A particle in a floor plan of 13 rectangles

· A · · ·
B C D E ·
F G H I J
K L M · ·

The columns are 1, 3, 3, 1 and 3 wide, and the rows, from the top, 1, 3, 3 and 1 high. Bound the lowest eigenvalue λ of the continuum −∇² in the lettered region, with ψ = 0 on its walls. How is the kinetic energy shared between the directions?

Bounds, including the ranges in percent, are rounded outwards (lower ones down, upper ones up). Gaps and those ranges come from the printed bounds.

Enlarging the region lowers λ, so the enclosing 11×8 box gives λ ≥ π²(1/121 + 1/64) ≥ 0.2357. Rounding it into a disc of the same area 67 also lowers it (Faber–Krahn), so λ ≥ 2.4048²π/67 ≥ 0.2711. Along a wall-to-wall chord of length ℓ, the kinetic energy is at least π²/ℓ² per unit probability. Summed over the axis-parallel chords through a point, 1/ℓ² is 1/121 + 1/64 = 185/7744 in G; 1/121 + 1/49 = 170/5929 in F and H; 1/64 + 1/64 = 1/32 in C; 1/64 + 1/49 = 113/3136 in B, D and L; 1/121 + 1/36 = 157/4356 in I; 1/49 + 1/49 = 2/49 in K and M; and no less in A, E and J. So λ ≥ 185π²/7744 ≥ 0.2357.

The inscribed 7×7 rectangle BCDFGHKLM gives λ ≤ 2π²/49 ≤ 0.4029. A better trial state mixes the normalized ground states of four rectangles, each extended by zero: u₁ on BCDFGHKLM (7×7, level 0.4029), u₂ on BCDEFGHI (8×6, level 0.4284), u₃ on FGHIJ (11×3, level 1.179) and u₄ on ACGL (3×8, level 1.251). Where they overlap, (∫uᵢuⱼ, ∫∇uᵢ·∇uⱼ) is (0.937, 0.334) for u₁u₂; (0.558, 0.159) for u₁u₃; (0.699, 0.249) for u₁u₄; (0.522, 0.186) for u₂u₃; (0.604, 0.187) for u₂u₄; (0.268, 0.0633) for u₃u₄. These are rounded to the safe side, and ψ = 10u₁ + 6u₂ + u₃ + u₄ has ∫ψ² ≥ 289.628 and ∫|∇ψ|² ≤ 110.985, so λ ≤ 0.3832.

Hersch's method gives each shared edge its own number p, and adds p∫ψ² over that edge to the energy on one side and −p∫ψ² on the other, which changes nothing in total. Each rectangle then separates into intervals with these Robin coefficients at their ends (∞ at walls), and λ is at least the lowest rectangle's level. The table gives each interval's two coefficients and its ground state, with rounded constants and coordinates measured within the rectangle, and adds up the exact levels, each rounded down.

rectangle | x ends: ground state | y ends: ground state | level ≥
A | (∞, ∞): sin(πx/3) | (−1.24, ∞): sinh(0.869(1−y)) | 1.0966 − 0.7556 = 0.3410
B | (∞, −0.98): sin(0.244x) | (0.01, ∞): sin(0.530(3−y)) | 0.0597 + 0.2807 = 0.3404
C | (0.98, 0.05): sin(0.426x + 0.41) | (−0.05, 1.24): sin(0.381(3−y) + 0.30) | 0.1813 + 0.1449 = 0.3262
D | (−0.05, 0.8): sin(0.341(3−x) + 0.40) | (−0.09, ∞): sin(0.459(3−y)) | 0.1161 + 0.2107 = 0.3268
E | (−0.8, ∞): sin(0.759(1−x)) | (−0.55, ∞): sinh(0.497(3−y)) | 0.5765 − 0.2470 = 0.3295
F | (∞, −0.94): sin(0.422x) | (0.95, −0.01): sin(0.386y + 0.39) | 0.1778 + 0.1491 = 0.3269
G | (0.94, −0.01): sin(0.385x + 0.39) | (0.92, 0.05): sin(0.420y + 0.43) | 0.1484 + 0.1766 = 0.3250
H | (0.01, 0.59): sin(0.353(3−x) + 0.54) | (1, 0.09): sin(0.449y + 0.42) | 0.1247 + 0.2015 = 0.3262
I | (−0.59, 0.88): sinh(0.457(1−x) + 0.58) | (∞, 0.55): sin(0.737y) | −0.2093 + 0.5435 = 0.3342
J | (−0.88, ∞): sinh(0.871(3−x)) | (∞, ∞): sin(πy/3) | −0.7579 + 1.0966 = 0.3387
K | (∞, −0.94): sin(0.422x) | (∞, −0.95): sin(0.385y) | 0.1778 + 0.1485 = 0.3263
L | (0.94, −0.11): sin(0.304x + 0.31) | (∞, −0.92): sin(0.486y) | 0.0921 + 0.2361 = 0.3282
M | (0.11, ∞): sin(0.586(3−x)) | (∞, −1): y | 0.3428

Hence λ ≥ 0.3250, set by G. Subdividing tightens this. Each row below uses the optimal p on its grid for the lower bound, and Rayleigh–Ritz with piecewise biquadratic functions for the upper one. Graded parts grow as 1:3:5:… from both ends.

parts per side | numbers p | functions | lower | upper | gap/upper | time
1 | 17 | 35 | 0.3266 | 0.3404 | 4.1% | 8 ms
2 equal | 86 | 173 | 0.3295 | 0.3378 | 2.5% | 20 ms
4 equal | 380 | 761 | 0.3327 | 0.3370 | 1.3% | 40 ms
8 equal | 1592 | 3185 | 0.3346 | 0.3366 | 0.59% | 0.2 s
8 graded | 1592 | 3185 | 0.33554 | 0.33639 | 0.25% | 0.1 s
16 graded | 6512 | 13025 | 0.33610 | 0.33636 | 0.077% | 0.8 s

The certificate's 0.3250 closes 83% of the gap between Faber–Krahn's 0.2711 and the upper bound 0.33636.

Let T be the ground state's kinetic energy along the x axis. Multiplying that term by t is the same as dividing lengths along the axis by √t, and the new level is at most 0.33636 + (t − 1)T.

t | lower | upper | hence
0.25 | 0.22033 | 0.22057 | T ≤ 0.155
0.64 | 0.28297 | 0.28331 | T ≤ 0.149
0.81 | 0.30834 | 0.30872 | T ≤ 0.148
1.21 | 0.36571 | 0.36619 | T ≥ 0.139
1.44 | 0.39759 | 0.39813 | T ≥ 0.139
4 | 0.7206 | 0.7219 | T ≥ 0.128

With 0.33610 ≤ λ ≤ 0.33636, T is 41% to 45% of λ along x (the best trial state has 42.7%).